Bound states of a network with four attractive vertices and two leads

The wires are AB, AC, CE, DF, DG, EG, EL, HI, HK, JL of length 1; BD, FH, GH, GJ, KL of length 2. Half-infinite leads start at A and G. A continuous ψ has the energy ∫ψ′² + Σαψ(vertex)², with α = −1 at I; α = −1/2 at C, J and K; α = 0 at D, E and G; α = 1 at A, F, H and L; α = 2 at B. Count the levels λ = −κ² below the continuum, and bound them.

Bounds on λ and κ are rounded outwards (lower ones down, upper ones up), and for the supersolution κ coth κℓ is rounded down and κ/sinh κℓ up. Percentages and factors come from the printed bounds, and are rounded up.

For given vertex values, named after the vertices, the least energy is approached with ψ linear on the wires and nearly constant on the leads:

3A² + 7B²/2 + 3C²/2 + 5D²/2 + 3E² + 5F²/2 + 3G² + 4H² + J² + K² + 7L²/2 − 2AB − 2AC − BD − 2CE − 2DF − 2DG − 2EG − 2EL − FH − GH − GJ − 2HI − 2HK − 2JL − KL
= 3(A − B/3 − C/3)² + (19/6)(B − 2C/19 − 3D/19)² + (43/38)(C − 2D/43 − 38E/43)² + (5/2)(F − 2D/5 − H/5)² + (J − G/2 − L)² + (K − H − L/2)² + (434/215)(D − 5E/217 − 215G/434 − 43H/434)² + (459/217)(E − 74G/153 − H/459 − 217L/459)² + (359/204)(G − 368H/1077 − 602L/1077)² + (15863/12924)(L − 10834H/15863)² + (33347/15863)(H − 15863I/33347)² − (15863/33347)I².

With one negative square, there is exactly one negative level.

Cutting every wire at its midpoint lowers all levels, and forcing ψ = 0 at a vertex's neighbours raises the lowest. Either way, each attractive vertex is left at the centre of a star, whose κ solves one equation.

vertex | cut star | pinned star
C | κ[2 tanh(κ/2)] = 1/2, κ ≤ 0.723 | unbound: Σ1/ℓ = 2 ≥ 1/2
I | κ[tanh(κ/2)] = 1, κ ≤ 1.544 | unbound: Σ1/ℓ = 1 ≥ 1
J, K | κ[tanh(κ/2) + tanh(κ)] = 1/2, κ ≤ 0.602 | unbound: Σ1/ℓ = 3/2 ≥ 1/2

So λ₁ ≥ −2.39. No pinned star binds, though the network does.

For given vertex values, the least energy plus κ²∫ψ² is a quadratic form. Its matrix Q has the diagonal α + κ×(leads) + Σκ coth κℓ and the off-diagonals −κ/sinh κℓ. At κ = 0.77, (κ coth κℓ, κ/sinh κℓ) is (1.190, 0.908) for ℓ = 1; (0.844, 0.347) for ℓ = 2. Rounded down and applied to (1, 1, 2, 3, 2, 4, 3, 21, 101, 2, 13, 2), Q gives

A: 4.150×1 − 0.908×(1 + 2) = 1.426
B: 4.034×1 − 0.908×1 − 0.347×3 = 2.085
C: 1.880×2 − 0.908×(1 + 2) = 1.036
D: 3.224×3 − 0.347×1 − 0.908×(4 + 3) = 2.969
E: 3.570×2 − 0.908×(2 + 3 + 2) = 0.784
F: 3.034×4 − 0.908×3 − 0.347×21 = 2.125
G: 4.838×3 − 0.908×(3 + 2) − 0.347×(21 + 2) = 1.993
H: 5.068×21 − 0.347×(4 + 3) − 0.908×(101 + 13) = 0.487
I: 0.190×101 − 0.908×21 = 0.122
J: 1.534×2 − 0.347×3 − 0.908×2 = 0.211
K: 1.534×13 − 0.908×21 − 0.347×2 = 0.18
L: 4.224×2 − 0.908×(2 + 2) − 0.347×13 = 0.305

Such a positive vector with no negative row (a supersolution) makes Q positive semidefinite, so λ₁ ≥ −0.5929. In general Q has one negative pivot for each level below −κ². Take the pivots from A to L.

At κ = 0.764 they are 4.14, 3.83, 1.66, 3.18, 3.07, 2.77, 4.26, 4.98, 0.021, 1.50, 0.068, 0.787, and at 0.763 the negative one is L's −4.1, so −0.5837 ≤ λ₁ ≤ −0.5821.

Against that upper bound, κ² of the deepest cut star overstates the binding energy by at most a factor of 4.1, and the supersolution, with κ set just above the numerical ground state's, overstates it by at most 1.9%.

With R the inverse of the zero-energy form's matrix, changing one α by −1/Rᵥᵥ makes that form singular, and a level passes through zero.

vertex | α | Rᵥᵥ | the count becomes
A | 1 | 0.61864 | 2 for α < about −0.616
B | 2 | 0.3635 | 2 for α < about −0.751
C | −1/2 | 1.737 | 2 for α < about −1.08
D | 0 | 0.7119 | 2 for α < about −1.40
E | 0 | 1.056 | 2 for α < about −0.947
F | 1 | 0.5139 | 2 for α < about −0.946
G | 0 | 0.8228 | 2 for α < about −1.22
H | 1 | 0 | 1 for every α
I | −1 | −2.102 | 0 for α ≥ about −0.524
J | −1/2 | 2.476 | 2 for α < about −0.904
K | −1/2 | 1.204 | 2 for α < about −1.33
L | 1 | 0.8147 | 2 for α < about −0.227